Smearing bounds for a quantum plasma of two species

Point charges Z fill space on a rigid background of charge density −3/(4πr_s³), with Coulomb forces, in Hartree units. We bound the ground-state energy per particle, ε, at r_s = 0.08, 0.15, 1.5 and 10.

Species | Fixed share | Z | Mass | Statistics
A | 0.7 | 2 | 1 | Fermi, one flavour
B | 0.3 | 4 | 5 | Fermi, two flavours

Bounds are rounded outwards (lower ones down, upper ones up) unless marked "about", and each species' trial energy is rounded up. Gaps come from the printed numbers.

Following Lieb and Narnhofer, smear each charge over a radius R, with a share Q(y) of it within yR. By Newton's theorem that lowers the repulsion, and with the self-energies Z²α/R added the electrostatic energy is positive. Here α = (1 + ∫₀¹Q²/y² dy)/2. The background costs ZβR²/(2r_s³) more, with β = ∫₀¹y² dQ. The best R = r_s∛(Zα/β) bounds the potential energy by −cZ^(5/3)/r_s, where c = (3/2)∛(α²β).

(a) The density ∝ (1 − y²)/y has Q = 2y² − y⁴, so Q²/y² = 4y² − 4y⁴ + y⁶. Then 2α = 1 + 4/3 − 4/5 + 1/7 = 176/105, and β = 1 − 2/3 = 1/3. So ∛(α/β) = 1.360 and c ≤ 0.9246.

(b) The density ∝ (1 + 2y)(1 − y³)/y has Q = (15/19)y² + (20/19)y³ − (6/19)y⁵ − (10/19)y⁶, so Q²/y² = (225/361)y² + (600/361)y³ + (400/361)y⁴ − (180/361)y⁵ − (540/361)y⁶ − (400/361)y⁷ + (36/361)y⁸ + (120/361)y⁹ + (100/361)y¹⁰. Then 2α = 1 + 75/361 + 150/361 + 80/361 − 30/361 − 540/2527 − 50/361 + 4/361 + 12/361 + 100/3971 = 41114/27797, and β = 15/38 + 12/19 − 30/133 − 15/38 = 54/133. So ∛(α/β) = 1.221 and c ≤ 0.9084.

(c) The density ∝ y(1 + 2y²)(1 − y²)² has Q = (10/3)y⁴ − 5y⁸ + (8/3)y¹⁰, so Q²/y² = (100/9)y⁶ − (100/3)y¹⁰ + (160/9)y¹² + 25y¹⁴ − (80/3)y¹⁶ + (64/9)y¹⁸. Then 2α = 1 + 100/63 − 100/33 + 160/117 + 5/3 − 80/51 + 64/171 = 1354880/969969, and β = 20/9 − 4 + 20/9 = 4/9. So ∛(α/β) = 1.163 and c ≤ 0.9011.

The uniform ball has α = β = 3/5 and c = 9/10, the best of these. Here ⟨Z^(5/3)⟩ = 0.7 × 3.1748 + 0.3 × 10.079 = 5.2461, which one radius for all would raise to ∛(⟨Z²⟩²⟨Z⟩) = ∛(7.6² × 2.6) = 5.3154. Ideal Fermi seas bound the kinetic energy by (0.7 × 0.73133 + 0.3 × 0.052377)/r_s² = 0.52764/r_s². From above, fermions take the best of a Fermi sea, a polarized one and a polarized determinant of Gaussians on a bcc lattice. The species are either mixed but independent, or apart in neutral domains, and the table has each one's energy per particle.

r_s | 0.08 | 0.15 | 1.5 | 10
ε ≥, uniform balls of one radius | 22.64 | −8.45 | −2.955 | −0.4732
ε ≥, (a) | 21.81 | −8.89 | −3.000 | −0.4798
ε ≥, (b) | 22.87 | −8.32 | −2.943 | −0.4713
ε ≥, (c) | 23.35 | −8.07 | −2.918 | −0.4675
ε ≥, uniform balls with R ∝ ∛Z | 23.42 | −8.03 | −2.914 | −0.4669
A mixed | 95.64 (sea) | 22.57 (sea) | −0.701 (crystal) | −0.1821 (crystal)
B mixed | −47.07 (crystal) | −30.85 (crystal) | −4.156 (crystal) | −0.6689 (crystal)
ε ≤, mixed | 52.83 | 6.55 | −1.737 | −0.3281
A apart | 149.75 (sea) | 36.90 (sea) | −0.738 (crystal) | −0.2171 (crystal)
B apart | −54.08 (crystal) | −37.12 (crystal) | −5.289 (crystal) | −0.8605 (crystal)
ε ≤, apart | 88.61 | 14.70 | −2.103 | −0.4101
best gap/(0.9⟨Z^(5/3)⟩/r_s) | 50% | 46% | 26% | 12%

With each species in its own neutral domain, the kinetic bound becomes about 0.79978/r_s², so ε ≥ 65.94 at r_s = 0.08. That exceeds the upper bound, so there they don't separate in that way.